A strict-correlation bound on the ground state of three electrons hopping on 7 sites of a triangular lattice

A finite lattice model has three spin-polarized electrons, at most one per site. Along two unit vectors at 60°, the sites are A (2,0), B (3,0), C (4,0), D (1,1), E (2,1), F (3,1), G (0,2):

    A B C
   D E F
  G

The softened Coulomb pair energy 180/(r + 1) is rounded to w = 90, 66, 60, 49, 40 at squared distances r² = 1, 3, 4, 7, 12. A uniform field, adding 9 per unit of the first coordinate, gives the rounded site energies v = A 18, B 27, C 36, D 9, E 18, F 27, G 0. With n_i counting the particles on site i, the Hamiltonian is Ĥ = T + Σ v_i n_i + W, where W is the total repulsion and T hops with amplitude −t = −5 along the bonds AB, AD, AE, BC, BE, BF, CF, DE, DG, EF. E₀ is its lowest eigenvalue.

Bounds are rounded outwards (lower ones down, upper ones up). Gaps come from the printed numbers.

The pair energies are
   B  C  D  E  F  G
A 90 60 90 90 66 60
B    90 66 90 90 49
C       49 66 90 40
D          90 60 90
E             90 66
F                49

Upper bounds. Without hopping, the best configuration (list of occupied sites) is ACG, with repulsion 60 + 60 + 40 = 160 and site energy 54, so E₀ ≤ 214. A trial vector from diagonalizing 35 states gives E₀ ≤ 203.83, with ⟨n⟩ = A 0.71, B 0.07, C 0.75, D 0.14, E 0.13, F 0.21, G 0.99. Gaps are relative to the 10.17 that hopping gains.

Lower bounds. For any potential u, Ĥ = (T + Σ (v_i + u_i) n_i) + (W − Σ u_i n_i). The first part describes free fermions, and is at least the sum of its lowest filled levels, which are rounded down here. The second is classical, and is at least its minimum over the 35 configurations.
1. Take u = 0. The filled levels sum to −3.02 + 4.37 + 14.37 = 15.72. The classical minimum is 160, at ACG. So E₀ ≥ 175.72 (gap 276%).
2. Take u = −v, which leaves bare hopping. The filled levels sum to −16.05 − 7.34 − 1.51 = −24.90. The classical minimum is 160 + 54 = 214, at ACG. So E₀ ≥ 189.10 (gap 145%).
3. Take the mean field of the trial occupations, Σ_{j≠i} w_ij ⟨n_j⟩, rounded and shifted: u = (41, 112, 15, 111, 109, 81, 0). The filled levels sum to −0.21 + 50.20 + 57.82 = 107.81. The classical minimum is 216 − 304 = −88, at BDF. So E₀ ≥ 19.81 (gap 1809%).
4. Maximize over u, which is Kohn–Sham theory with the strictly correlated functional, and round: u = (15, 26, 0, 34, 27, 15, 4). The filled levels sum to 3.34 + 25.56 + 32.01 = 60.91. The classical minimum is 160 − 19 = 141, at ACG (tied with AFG, BDF, BDG, CDG and CEG). So E₀ ≥ 201.91 (gap 19%).

Before u is rounded, mixtures of the free ground states and of the classical minima share one density, A 0.68, B 0.12, C 0.62, D 0.15, E 0.17, F 0.28, G 0.99 (uncertified; rounding makes them total 3.01). The determinant of the filled levels is itself a trial state, with energy at most 205.2. The gap of 1.92 has two sources: the trial vector lies 0.74 above step 4's sum of levels and 1.18 above its classical minimum. Eight of the vector's likeliest configurations are
configuration | repulsion W | Σu | W − Σu above its minimum | probability
ACG | 60 + 60 + 40 = 160 | 19 | 0 | 0.504
AFG | 66 + 60 + 49 = 175 | 34 | 0 | 0.165
CEG | 66 + 40 + 66 = 172 | 31 | 0 | 0.107
CDG | 49 + 40 + 90 = 179 | 38 | 0 | 0.102
ABG | 90 + 60 + 49 = 199 | 45 | 13 | 0.028
BCG | 90 + 49 + 40 = 179 | 30 | 8 | 0.024
DFG | 60 + 90 + 49 = 199 | 53 | 5 | 0.024
EFG | 90 + 66 + 49 = 205 | 46 | 18 | 0.013

Changing the hopping, with u optimized anew and each gap relative to that hopping's gain:
t | E₀ ≥, with u = 0 | E₀ ≥, best u | E₀ ≤ | gap
2 | 183.9 | 211.797 | 212.129 | 18%
5 | 175.7 | 201.91 | 203.83 | 19%
20 | 108.8 | 133.87 | 139.07 | 6.9%
50 | −38.6 | −11.86 | −5.36 | 3.0%
200 | −784.2 | −755.49 | −748.11 | 0.77%